Exactly solvable pieces for the spin-2 Heisenberg model on the hyperhoneycomb lattice, J = (1, 1)

Spins 2 sit on the infinite hyperhoneycomb lattice (the three-coordinated net (10,3)-b). Its 3D cell has four sites (A1 to A4), and A2(0,1,0) is A2 shifted by (0,1,0) cells. Each cell's six bonds form two symmetry classes:
class 1, J₁ = 1: A1–A4, A2–A3 (making dimers)
class 2, J₂ = 1: A1–A2, A1–A2(0,1,0), A3–A4(0,0,−1), A3–A4(1,0,−1) (making chains)
H = Σ J Sᵢ·Sⱼ counts each bond once, with ħ = 1. Bound the ground-state energy per site, e.

Decimal bounds are rounded outwards (lower ones down, upper ones up). Gaps and percentages come from the printed numbers.

Let cₖ be the mean of ⟨S·S⟩ over class k. The classes have 1/2 and 1 bonds per site, so e = (1/2)c₁ + c₂. An operator inequality on a small piece, averaged over its symmetry copies, constrains c₁ and c₂ in any state. Minimizing e under such constraints gives a lower bound. A piece's sites are numbered as listed, and a sum of spins shares its letter with its quantum number.

Single bonds allow −6 ≤ c₁, c₂ ≤ 4, so e ≥ −9, with the optimum c = (−6, −6).

Stars.
(a) On the three-arm star {A1, A2, A4, A2(0,1,0)}, K = S₂+S₃+S₄ and T = S₁+K give S₁·K = (1/2)T(T+1) − (1/2)K(K+1) − 3, with minimum −14 at (K, T) = (6, 4) (next −12 at (5, 3), then −10 at (4, 2)). Its bonds 1–3 (class 1) and 1–2, 1–4 (class 2) give c₁ + 2c₂ ≥ −14, which the last optimum's −18 violates.
By (a), e = (1/2)(c₁ + 2c₂) ≥ −7, now at c = (−6, −4).

Trial states give upper bounds.
Put A2 and A4 down and A1 and A3 up in every cell. Then 2 of 2 and 4 of 4 bonds are antiparallel, so c = (−4, −4) and e ≤ −6.
On each antiparallel bond, with i up and j down, now apply exp(−2iθ SˣᵢSʸⱼ), and write s = sin θ, u = cos θ. These gates commute, and a partner of spin S shortens a site's mean spin by u^(2S). Summing 2S over a site's partners gives m = 12. With g = uᵐ⁻¹, a gated bond's ⟨S·S⟩ is multiplied by gᵢgⱼ + s(gᵢ + gⱼ):
  c₁ = −4u²² − 8su¹¹
  c₂ = −4u²² − 8su¹¹
At s = 0.09, c ≈ (−4.34619, −4.34619) and e ≤ −6.5192.

Each row keeps the pieces above it, except in the last column. Gaps run from the exact fractions above to the −6.5192 of the gated state, relative to its magnitude.
pieces added | inequalities kept for these pieces (the strongest for each left side) | e ≥ | gap | e ≥ from these and single bonds
single bonds | 4 | −9.0000 | 38% | −9.0000
stars | 3 | −7.0000 | 7.4% | −7.0000
Of the inequalities kept in all rows together, two aren't printed above, as no bound in the table needs them.

So −7.0000 ≤ e ≤ −6.5192. With e ≤ −6.5192, the inequalities above force c₁ ≤ −1.038; c₂ ≤ −3.519.

Varying J₂ alone also uses:
  2c₂ ≥ −10, from equal weights on the two-arm star {A1, A2, A2(0,1,0)}
The bound is then a broken line:
J₂ | optimal c | e ≥
0 to 1 | (−6, −4) | −3 − 4J₂
1 to 2 | (−4, −5) | −2 − 5J₂